Hydrogen in a spherical cavity: Temple and Lehmann bounds

In atomic units, H = −½∇² − 1/r acts in the 3D continuum region r < 1.5, with ψ = 0 at r = 1.5. Enclose E, the second level with ℓ = 0. Levels are counted within that sector.

Bounds, including intermediate ones, are rounded outwards (lower ones down, upper ones up). Gaps and percentages come from the printed numbers.

If E < ρ ≤ E₃, the third level, then (H − E)(H − ρ) ≥ 0. That gives Temple's E ≥ ⟨H⟩ − variance/(ρ − ⟨H⟩) whenever ⟨H⟩ < ρ. Removing the wall at r = 1.5 lowers every level, to the Coulomb level n = 3, so E₃ ≥ −1²/(2·3²) ≥ −0.05556. A share 0.16 of the kinetic energy holds −1/r above its level n = 1, −0.5/0.16. The other 0.84 sees the empty cavity, whose third level exceeds 19.73, so E₃ ≥ 0.84·19.73 − 0.5/0.16 ≥ 13.44. The tangent 1/r ≤ (3/32)/r² + 8/3 turns the empty cavity's Bessel order 1/2 into 1/4. That function's third positive zero exceeds 9.042, so E₃ ≥ 9.042²/4.5 − 8/3 ≥ 15.50. Rounding down, take ρ = 15.

Put r = 1.5x and write the radial function as f(x). On 0 < x < 1,
  Hf = [−2x f″ − 4f′ − 6f]/(9x).
The measure is x² dx, and f needs f(1) = 0. The first four basis functions are
  f₁ = 1 − x,  Hf₁ = −(2/9)/x + 2/3
  f₂ = x − x²,  Hf₂ = −(4/9)/x + 2/3 + (2/3)x
  f₃ = x² − x³,  Hf₃ = −4/3 + 2x + (2/3)x²
  f₄ = x³ − x⁴,  Hf₄ = −(8/3)x + (34/9)x² + (2/3)x³
i, j | ⟨fᵢ, fⱼ⟩ | ⟨fᵢ, Hfⱼ⟩ | ⟨Hfᵢ, Hfⱼ⟩
1, 1 | 1/30 | 1/54 | 4/81
1, 2 | 1/60 | 2/135 | 7/81
2, 2 | 1/105 | 1/54 | 22/135
1, 3 | 1/105 | 1/90 | 4/45
2, 3 | 1/168 | 1/63 | 23/135
3, 3 | 1/252 | 19/1260 | 40/189
1, 4 | 1/168 | 8/945 | 37/405
2, 4 | 1/252 | 7/540 | 502/2835
3, 4 | 1/360 | 5/378 | 89/378
4, 4 | 1/495 | 139/11340 | 37/135

The 2×2 secular equation 9ε² − 68ε + 28 = 0 has roots 0.43705 and 7.1186 (rounded up), so E ≤ 7.1186. Lehmann's vector, which maximizes the Temple bound, is near
  f = 7f₁ − 15f₂ = 7 − 22x + 15x²,
  Hf = (46/9)/x − 16/3 − 10x,
with ⟨H⟩ = 1855/261 ≈ 7.11 and variance 25.30. Subtracting 25.30/7.89 ≈ 3.21 gives E ≥ 3.90.
The 3×3 secular equation 27ε³ − 735ε² + 4032ε − 1624 = 0 has roots 0.43704, 6.9324 and 19.853 (rounded up), so E ≤ 6.9324. Lehmann's vector is near
  f = 3f₁ − 8f₂ + 3f₃ = 3 − 11x + 11x² − 3x³,
  Hf = (26/9)/x − 22/3 + (2/3)x + 2x²,
with ⟨H⟩ = 811/117 ≈ 6.93 and variance 18.28. Subtracting 18.28/8.07 ≈ 2.27 gives E ≥ 4.66.
The 4×4 secular equation 81ε⁴ − 5472ε³ + 99744ε² − 473472ε + 188320 = 0 has roots 0.43702, 6.6507, 19.550 and 40.919 (rounded up), so E ≤ 6.6507. Lehmann's vector is near
  f = 5f₁ − 2f₂ − 29f₃ + 22f₄ = 5 − 7x − 27x² + 51x³ − 22x⁴,
  Hf = −(2/9)/x + 122/3 − 118x + (574/9)x² + (44/3)x³,
with ⟨H⟩ = 14941/2241 ≈ 6.6671 and variance 0.4189. Subtracting 0.4189/8.333 ≈ 0.0503 gives E ≥ 6.6168.

More polynomials close the gap, which is given relative to Δ = E₃ − E ≈ 10.7:
functions | Ritz upper | Temple with Ritz's vector | Lehmann lower | gap/Δ | seconds
2 | 7.2 | 3.9 | 3.9 | 0.31 | 0.003
3 | 7.0 | 4.6 | 4.6 | 0.22 | 0.003
4 | 6.651 | 6.539 | 6.619 | 0.0030 | 0.004
5 | 6.646 | 6.607 | 6.631 | 0.0014 | 0.005
7 | 6.644124 | 6.644007 | 6.644082 | 3.9e-6 | 0.007
9 | 6.644121828 | 6.644121724 | 6.644121794 | 3.2e-9 | 0.01

The lower bound that each floor gives, with four functions (the last is min Hψ/ψ for a polynomial with two nodes):
floor | ρ | Lehmann
free atom | −0.05556 | no bound
shared kinetic energy | 13.44 | 6.6078
inverse-square tangent | 15.5 | 6.6223
local energy | 17.3 | 6.6308
At ρ = 15, raising the lower bound from 6.619 to 6.644121794 closes 79% of the 4-function gap.

Local-energy bounds on the same level as the outer wall moves:
outer wall's r | lower | upper
1.05 | 14.883 | 14.884
1.35 | 8.470 | 8.471
1.5 | 6.644 | 6.645
1.95 | 3.543 | 3.544